Lowest level of a quantum-well structure with 500 meV barriers

In this cross-section the outer rectangles reach to infinity. The inner columns are 8, 5 and 3 nm wide, and the inner rows, from the top, 6, 3 and 5 nm high.

  1   [2]   3    4    5
  6   [7]  [8]  [9] [10]
 11  [12] [13]  14   15
 16  [17] [18] [19]  20
 21  [22]  23   24   25

Brackets mark the well material, with V = 0 and effective mass m = 0.04. Elsewhere V = 500 meV and m = 0.08. Bound the lowest level E of −∇·c∇ + V in the plane, where c = (38.1/m) meV·nm², and its binding energy below the continuum of the quantum wells. Then bound the probabilities of some well-occupied rectangles.

Bounds, including those on the binding energy and probabilities, are rounded outwards (lower ones down, upper ones up). Gaps, binding energies and the probabilities' ranges come from the printed bounds.

In meV and nm, c = 952.5 in the well and 476.3 outside. Motion along any one column or row costs at least that line's one-dimensional lowest level ε.

line | well widths | ε ≥
column 1, 6, 11, 16, 21 | no well | 500
column 2, 7, 12, 17, 22 | unbounded | 0
column 3, 8, 13, 18, 23 | 14 nm | 29.4
column 4, 9, 14, 19, 24 | 6 nm and 5 nm | 97.1
column 5, 10, 15, 20, 25 | 6 nm | 97.8
row 1, 2, 3, 4, 5 | 8 nm | 67.1
row 6, 7, 8, 9, 10 | unbounded | 0
row 11, 12, 13, 14, 15 | 13 nm | 33
row 16, 17, 18, 19, 20 | 16 nm | 23.8
row 21, 22, 23, 24, 25 | 8 nm | 67.1

The outermost lines put the continuum's edge between 67.194 and 67.195. With ε as the potential along the other axis, and the smaller c throughout, the adiabatic bound is E ≥ 26.5 by columns and 25.3 by rows. Hard walls around a 13×14 nm rectangle give E ≤ 952.5×365π²/33124 ≤ 103.6, too high to show binding.

Hersch's method gives each shared border its own number p, and adds p∫ψ² over that border to the energy on one side and −p∫ψ² on the other, which changes nothing in total. Each rectangle then separates into intervals with these Robin coefficients at their ends (c∂ψ/∂n + pψ = 0), and E is at least the lowest rectangle's level. The table gives each interval's two coefficients and its ground state, with rounded constants and coordinates measured within the rectangle, and adds up the exact levels, each rounded down.

rectangle | x ends: ground state | y ends: ground state | level ≥
1 | (open, −460): exp(0.966x) | (−40, open): exp(−0.0840y) | 500 − 444.4 − 3.4 = 52.2
2 | (460, 320): sin(0.252x + 0.48) | (−120, open): exp(−0.126y) | 60.5 − 15.2 = 45.3
3 | (−320, −160): cosh(0.677(5−x) − 0.54) | (−335, open): exp(−0.703y) | 500 − 218.0 − 235.7 = 46.3
4 | (160, 125): cos(0.415x − 0.68) | (−505, open): exp(−1.06y) | 500 + 81.9 − 535.5 = 46.4
5 | (−125, open): exp(−0.262x) | (−445, open): exp(−0.934y) | 500 − 32.9 − 415.9 = 51.2
6 | (open, −465): exp(0.976x) | (−5, 40): cos(0.0994y + 0.11) | 500 − 454.1 + 4.7 = 50.6
7 | (465, 50): sin(0.185x + 0.36) | (−15, 120): cos(0.116y + 0.14) | 32.7 + 12.7 = 45.4
8 | (−50, 195): sin(0.125(5−x) + 0.55) | (0, 335): cos(0.182y) | 14.8 + 31.6 = 46.4
9 | (−195, 225): sinh(0.192(3−x) + 1.1) | (235, 505): sin(0.294(6−y) + 0.51) | −35.0 + 82.2 = 47.2
10 | (−225, open): exp(−0.236x) | (440, 445): cos(0.322y − 0.96) | −53.2 + 98.5 = 45.3
11 | (open, −465): exp(0.976x) | (10, 5): cos(0.102y − 0.20) | 500 − 454.1 + 4.9 = 50.8
12 | (465, 30): sin(0.175x + 0.34) | (35, 15): cos(0.131y − 0.27) | 29.3 + 16.3 = 45.6
13 | (−30, 355): sin(0.188(5−x) + 0.47) | (40, 0): cos(0.116(3−y)) | 33.5 + 12.7 = 46.2
14 | (−355, 110): cosh(0.754(3−x) + 0.32) | (−190, −235): cosh(0.619y − 0.77) | 500 − 270.8 − 182.5 = 46.7
15 | (−110, open): exp(−0.231x) | (−250, −440): cosh(0.946y − 0.63) | 500 − 25.5 − 426.5 = 48.0
16 | (open, −465): exp(0.976x) | (45, −10): cos(0.106y − 0.73) | 500 − 454.1 + 5.3 = 51.2
17 | (465, 60): sin(0.190x + 0.37) | (120, −35): cos(0.107y − 0.87) | 34.3 + 10.9 = 45.2
18 | (−60, 265): sin(0.136(5−x) + 0.46) | (330, −40): sin(0.174y + 0.46) | 17.7 + 28.7 = 46.4
19 | (−265, 500): sinh(0.227(3−x) + 0.46) | (520, 190): sin(0.320y + 0.53) | −49.1 + 97.3 = 48.2
20 | (−500, open): exp(−1.05x) | (290, 250): sin(0.388y + 0.57) | 500 − 525.0 + 71.5 = 46.5
21 | (open, −460): exp(0.966x) | (open, −45): exp(0.0945y) | 500 − 444.4 − 4.3 = 51.3
22 | (460, 325): sin(0.253x + 0.48) | (open, −120): exp(0.126y) | 60.8 − 15.2 = 45.6
23 | (−325, −150): cosh(0.686(5−x) − 0.50) | (open, −330): exp(0.693y) | 500 − 224.4 − 228.7 = 46.9
24 | (150, 360): cos(0.510x − 0.55) | (open, −520): exp(1.09y) | 500 + 123.9 − 567.8 = 56.1
25 | (−360, open): exp(−0.756x) | (open, −290): exp(0.609y) | 500 − 272.2 − 176.6 = 51.2

Hence E ≥ 45.2, set by rectangle 17. Subdividing tightens this. Each row below uses the optimal p on its grid for the lower bound, and Rayleigh–Ritz with piecewise biquadratic functions for the upper one. Those end in exponential tails.

parts per inner side | per open side | numbers p | lower | upper | gap/binding | time
1 | 1 | 40 | 45.88 | 51.78 | 30% | 8 ms
2 | 2 | 180 | 47.10 | 47.94 | 4.3% | 20 ms
4 | 4 | 760 | 47.48 | 47.68 | 1.0% | 80 ms
8 | 8 | 3120 | 47.601 | 47.651 | 0.26% | 0.5 s
16 | 17 | 13284 | 47.635 | 47.649 | 0.072% | 4.1 s

It binds by 19.545 to 19.560 meV (the table divides by the first), where the adiabatic bound allows 40.7 and the certificate 22.0.

Add a potential ±v where the ground state has probability P. As a trial state it gives E(±v) ≤ E ± vP, so with E ≤ 47.649, Hersch's lower bounds on E(+v) and E(−v) confine P.

place | v | E(+v) ≥ | E(−v) ≥ | proved range of P | best trial state
7 | 5 | 48.684 | 46.447 | 20.7% to 24.1% | 22.4%
17 | 5 | 48.421 | 46.725 | 15.4% to 18.5% | 17.0%
12 | 5 | 48.328 | 46.852 | 13.5% to 16.0% | 14.8%
8 | 5 | 48.146 | 47.026 | 9.9% to 12.5% | 11.2%
the barrier | 5 | 47.718 | 47.483 | 1.3% to 3.4% | 2.4%